Weighted clusters for the spin-1/2 Heisenberg model on the stacked trellis lattice, J = (1, 1, 1, 1)

Spins 1/2 sit on the infinite stacked trellis lattice (identical layers directly above each other). Its 3D cell has two sites (A1, A2), and A1(1,0,0) is A1 shifted by (1,0,0) cells. Each cell's seven bonds form four symmetry classes:
class 1, J₁ = 1: A1–A1(1,0,0), A2–A2(1,0,0) (in a layer, making chains)
class 2, J₂ = 1: A1–A2, A1–A2(1,0,0) (in a layer, making chains)
class 3, J₃ = 1: A1–A2(0,1,0) (in a layer, making dimers)
class 4, J₄ = 1: A1–A1(0,0,1), A2–A2(0,0,1) (between layers, making chains)
H = Σ J Sᵢ·Sⱼ counts each bond once, with ħ = 1. Bound the ground-state energy per site, e.

Bounds are rounded outwards (lower ones down, upper ones up), and a tiny safety margin can shift even round values. Gaps and percentages come from the printed numbers.

Let c₁, c₂, c₃, c₄ be the means of ⟨S·S⟩ over each class. Then e = c₁ + c₂ + 0.5 c₃ + c₄. Adding angular momenta shows 2c₁ + 2c₂ + c₃ + 2c₄ ≥ −9/4 on a seven-arm star (A1, A2, A1(1,0,0), A1(−1,0,0), A1(0,0,1), A1(0,0,−1), A2(1,0,0), A2(0,1,0)). Multiplying by 0.5 gives e ≥ −1.1250.

Any state bounds e from above. These repeat a unit along the given cell vectors, perhaps with commuting or disjoint gates on top, so that interval arithmetic can evaluate them on the infinite lattice.
optimized unit | repeated by | e ≤
22 unentangled spins | (2,−1,−1) (1,1,−1) (1,0,3) | −0.6324
four spins with 14 commuting gates exp(−iθSᶻSᶻ), one a bond, in local axes | (1,0,1) (1,0,−1) (0,1,0) | −0.7769
one 16-site cluster | (3,−1,0) (1,1,0) (0,0,2) | −0.7253
one 16-site cluster joined by four 4-site gates | (3,−1,0) (1,1,0) (0,0,2) | −0.7843

For Anderson's cluster bound, spread one cell's total couplings, 2 for c₁, 2 for c₂, 1 for c₃ and 2 for c₄, over the matching terms in a cluster, to make an operator W. Averaged over its symmetry copies, ⟨W⟩ = 2e in the ground state, so e ≥ λ/2 for its lowest eigenvalue λ. The weights can be tuned, and other terms added with weights that cancel over equivalent places, since neither changes that average. These are five of 38 clusters tried with tuned weights, each the best trade-off of bound and simplicity in its size range, except IV, picked as a weaker contrast:
I, A1 with its seven neighbours: A1, A2(0,1,0), A2, A2(1,0,0), A1(1,0,0), A1(−1,0,0), A1(0,0,1), A1(0,0,−1)
II, A1 with its seven neighbours and two further sites: A1, A2(0,1,0), A2, A2(1,0,0), A1(1,0,0), A1(−1,0,0), A1(0,0,1), A1(0,0,−1), A1(2,0,0), A1(−2,0,0)
III, A1 with its seven neighbours and four further sites: A1, A2(0,1,0), A2, A2(1,0,0), A1(1,0,0), A1(−1,0,0), A1(0,0,1), A1(0,0,−1), A2(0,1,1), A2(0,1,−1), A2(−1,0,0), A2(2,0,0)
IV, a square with eight of its 20 neighbours: A1, A1(0,0,1), A2(0,1,1), A2(0,1,0), A2, A1(0,1,0), A2(1,0,0), A2(0,0,1), A1(−1,1,0), A1(0,1,1), A2(1,0,1), A1(−1,1,1)
V, a class-2 bond with its ten neighbours and four further sites: A1, A2, A1(−1,0,0), A2(1,0,0), A1(1,0,0), A2(−1,0,0), A1(0,−1,0), A2(0,1,0), A1(0,0,1), A1(0,0,−1), A2(0,0,1), A2(0,0,−1), A1(−1,0,1), A1(−1,0,−1), A2(1,0,1), A2(1,0,−1)

The table has certified lower bounds on e, with the number of free weights in brackets. The gap is from a row's best bound to the best trial state's energy, relative to that energy's magnitude, 0.7843.
cluster | sites | bonds by class | equal weights | tuned weights | added pair terms | added four-site terms | gap | seconds
I | 8 | 3+4+1+2 | −1.0558 | −0.9253 (2) | none free | none free | 18% | 0.3
II | 10 | 5+4+1+2 | −1.1734 | −0.9253 (3) | −0.9220 (5) | −0.9194 (11) | 17% | 0.5
III | 12 | 5+6+3+4 | −1.1085 | −0.9251 (6) | −0.9223 (10) | −0.9138 (36) | 17% | 2
IV | 12 | 4+8+2+6 | −1.2963 | −1.2962 (1) | none free | none free | 65% | 0.3
V | 16 | 8+11+2+8 | −1.0659 | −0.9152 (7) | −0.9116 (20) | not run | 16% | 25
On V, tuned weights close 54% of the gap from −1.0659 and added pair terms 1.3%. The 10 sites of II beat the 12 of IV by 0.3768.

Number the sites of I from 1 to 8. Each row's terms share its weight evenly.
for | terms | equal weight | mean in a ground state of that W | tuned weight
c₁ | 1–5, 1–6 | 4/3 | −0.024 | 1.989
c₁ | 3–4 | 2/3 | −0.337 | 0.011
c₂ | 1–3, 1–4 | 1 | 0.023 | 1.281
c₂ | 3–6, 4–5 | 1 | −0.630 | 0.719
c₃ | 1–2 | 1 | −0.416 | 1
c₄ | 1–7, 1–8 | 2 | −0.416 | 2
Equal weights let c₂ be −0.630 on 3–6 but 0.023 on the equivalent 1–3. Tuning gives these two terms the weights 0.36 and 0.64, and both means become −0.110 in a mixture of the tuned W's lowest states. For total Sᶻ = 0, 1, 2, 3, 4, W's lowest levels are −1.8505, −1.8505, −1.8505, −1.8504, 1.7500. With these rounded weights, interval Cholesky factorization proves W ≥ −1.8506, so e ≥ −0.9253.

The best lower bound is the table's entry for V with added pair terms, whose certificate isn't printed. So −0.9116 ≤ e ≤ −0.7843, which is 0.1519 to 0.2792 below the unentangled state's −0.6324. Diagonalizing 20 sites with periods (3,0,−1) (1,−1,2) (0,1,1) gives an uncertified −0.8425.
uncertified mean | optimum of cluster V | best trial state | difference × coefficient in e
c₁ | −0.2998 | −0.2691 | 0.0307
c₂ | −0.0853 | −0.0480 | 0.0373
c₃ | −0.3512 | −0.3109 | 0.0202
c₄ | −0.3508 | −0.3117 | 0.0391
The last column adds up to 0.1273, which is cluster V's gap.

Retuning cluster III, without added terms, at other values of J₂ gives these bounds, beside its uncertified means:
J₂ | e ≥ | c₁ | c₂ | c₃ | c₄
0.25 | −0.8778 | −0.35 | −0.02 | −0.35 | −0.35
0.5 | −0.8865 | −0.34 | −0.05 | −0.35 | −0.35
0.75 | −0.9019 | −0.32 | −0.08 | −0.35 | −0.35
1.25 | −0.9574 | −0.24 | −0.15 | −0.35 | −0.35
1.5 | −1.0001 | −0.19 | −0.19 | −0.35 | −0.35
2 | −1.1121 | −0.11 | −0.25 | −0.33 | −0.33
Used as a trial state at another J₂, the original ground state has energy e + (c₂)(J₂ − 1), which can't be below that row's bound. Since e ≤ −0.7843, J₂ = 2 gives c₂ ≥ (−1.1121 + 0.7843)/1 ≥ −0.328 and J₂ = 0.25 gives c₂ ≤ (−0.8778 + 0.7843)/(−0.75) ≤ 0.125.